Sums of squares for the gap of a qubit chain with a matrix-product ground state

On an infinite chain with the states |0⟩, |1⟩, Ω has amplitudes ⋯A(s₁)A(s₂)⋯, where
A(0) = [[2,−1], [2,−2]]
A(1) = [[0,2], [0,1]]
In H = Σhᵢ, each h projects 3 adjacent sites on the kernel of their density matrix in Ω. Bound the bulk gap Δ.

All bounds are rounded outwards (lower ones down, upper ones up). The percentage width comes from the printed bounds, as does the percentage after “at least”, which is rounded down.

The entries of A(s₁)A(s₂)A(s₃) give the 3-site states that occur in Ω:
(1,1): 4|000⟩ + 6|010⟩ + 4|110⟩
(1,2): −2|000⟩ + 4|001⟩ − 6|010⟩ + 3|011⟩ + 4|100⟩ + 4|101⟩ − 4|110⟩ + 2|111⟩
(2,1): 4|000⟩ + 4|010⟩ + 2|110⟩
(2,2): −4|000⟩ + 2|001⟩ − 4|010⟩ + 2|011⟩ + 2|100⟩ + 2|101⟩ − 2|110⟩ + |111⟩
They span 4 of 8 dimensions. Products of length 2 span all 2×2 matrices and 3 sites have exactly 4 zero-energy states. So on any longer stretch those differ only by their end indices, and Ω is the infinite chain's only one. The range of h is the orthogonal complement, spanned by these orthogonal vectors (squared norms in brackets):
φ₁ = |001⟩ − |100⟩ (2)
φ₂ = |101⟩ − 2|111⟩ (5)
φ₃ = |000⟩ − |001⟩ − 2|010⟩ + 2|011⟩ − |100⟩ + 2|110⟩ (15)
φ₄ = 2|000⟩ + 13|001⟩ − 4|010⟩ + 4|011⟩ + 13|100⟩ − 24|101⟩ + 4|110⟩ − 12|111⟩ (1110)

The transfer map E(X) = ΣA(s)XA(s)ᵀ is [[4,−2,−2,5], [4,−4,−2,4], [4,−2,−4,4], [4,−4,−4,5]] on X₁₁,X₁₂,X₂₁,X₂₂. From (x + 2)(x − 2)(x² − x − 8) = 0 its top eigenvalue is λ = (1 + √33)/2, with left eigenvector L = [[1,−1], [−1,1.843]] and right R = [[1,0.5667], [0.5667,0.3278]]. The next in modulus is −2.37, so the correlation length is 2.84.

Upper bound. Superpose, with phases zˣ = e^(ikx), the states in which site x has B in place of A, where B(0) = 3e₁₂ + e₂₂, B(1) = e₁₁ + e₁₂ in matrix units eᵢⱼ. A term of H feels only the copies with B under it, and each φ contributes (from unrounded λ, L and R, here and below):
φ | N = ⟨φ|BAA + zABA + z²AAB⟩ | tr(N†LNR)/‖φ‖²
φ₁ | (−2−4z+2z²)e₁₁ + (4+9z−6z²)e₁₂ − 2ze₂₁ + (2+6z−4z²)e₂₂ | 4.5440 − 1.4054 cos k − 2.9886 cos 2k
φ₂ | 4z²e₁₁ + (−1+2z+4z²)e₁₂ + 2z²e₂₁ + (z+2z²)e₂₂ | 3.8154 + 1.1878 cos k − 0.71561 cos 2k
φ₃ | (−2−10z−2z²)e₁₁ + (4+13z−6z²)e₁₂ + (−4−10z)e₂₁ + (6+14z−4z²)e₂₂ | 1.3719 + 0.86162 cos k − 0.22365 cos 2k
φ₄ | (26+40z−70z²)e₁₁ + (−28−7z+42z²)e₁₂ + (−8+10z−48z²)e₂₁ + (42+34z+4z²)e₂₂ | 2.5623 − 1.3739 cos k − 1.1232 cos 2k
The sum 12.294 − 0.72988 cos k − 5.0511 cos 2k, over λ³tr(LR) = 18.055, is the energy per site: 0.4416 at k = π. Less their component 1.23 along Ω, copies 0,1,2,3 sites apart overlap by 1.04, −0.512, 0.304, −0.260, and the Fourier sum of all overlaps is the squared norm per site, 4.385. So Δ ≤ 0.101. The single mode Σₓe^(ikx)(Oₓ − ⟨O⟩)Ω with O = |0⟩⟨0| and k = π gives 0.234. Optimizing B on 1, 2, 3, 4, 5, 6 sites (4, 8, 16, 32, 64, 128 parameters, 0.1 s) gives Δ ≤ 0.0716, 0.0715, 0.0704, 0.0704, 0.0701, 0.0701 at k = π.

Lower bounds. Let εₘ be the least nonzero level of m consecutive terms with open ends. Terms more than 2 apart commute, so their products are ≥ 0, and ‖h‖ ≤ 1. Squaring the block and adding its translates, as Knabe did, then gives Δ ≥ (mεₘ − 2²)/(m − 2), which no length below makes positive. More flexibly, a semidefinite program makes Σᵢⱼhᵢhⱼ/(m − |i − j|) − γΣhᵢ/m + Y⊗1 − 1⊗Y ≥ 0 on the block, where Y acts on the excited states of m − 1 terms, within each class of strings that they connect. Over all translates Y cancels and only distant products are missing, so H² ≥ γH and Δ ≥ γ.
m | largest matrix | εₘ ≥ | unknowns in Y | γ | seconds
3 | 32 | 0.3405 | 78 | fails (≈ −0.14) | 0.02
4 | 64 | 0.2586 | 406 | fails (≈ −0.053) | 0.1
5 | 128 | 0.1774 | 1830 | 0.0147 | 3
6 | 256 | 0.1467 | 7750 | 0.0398 | 79
7 | 512 | 0.1234 | – | not run | 0.2

What mattered at m = 5. Each version of that inequality is limited by a worst block state (uncertified), whose products at distance 0, 1, … add up to about the best γ, in units of its energy. With Y = 0 it has 21.5, 6.0, 45.0, 6.0, 21.5% of its energy on successive terms, whereas Y forces equal shares.
version | products by distance | γ
Y = 0 | 1.000, −0.118, −1.212, 0.013, 0.012 | none
no products beyond distance 2 | 1.000, −0.145, −0.942 | none
full | 1.0000, −0.1700, −0.8637, 0.0186, 0.0300 | 0.0147

So 0.0398 ≤ Δ ≤ 0.0701, a width of 43% of the upper bound. The level ε₇ exceeds Δ by at least 76%. A ring of 14 sites has gap 0.0682 (uncertified).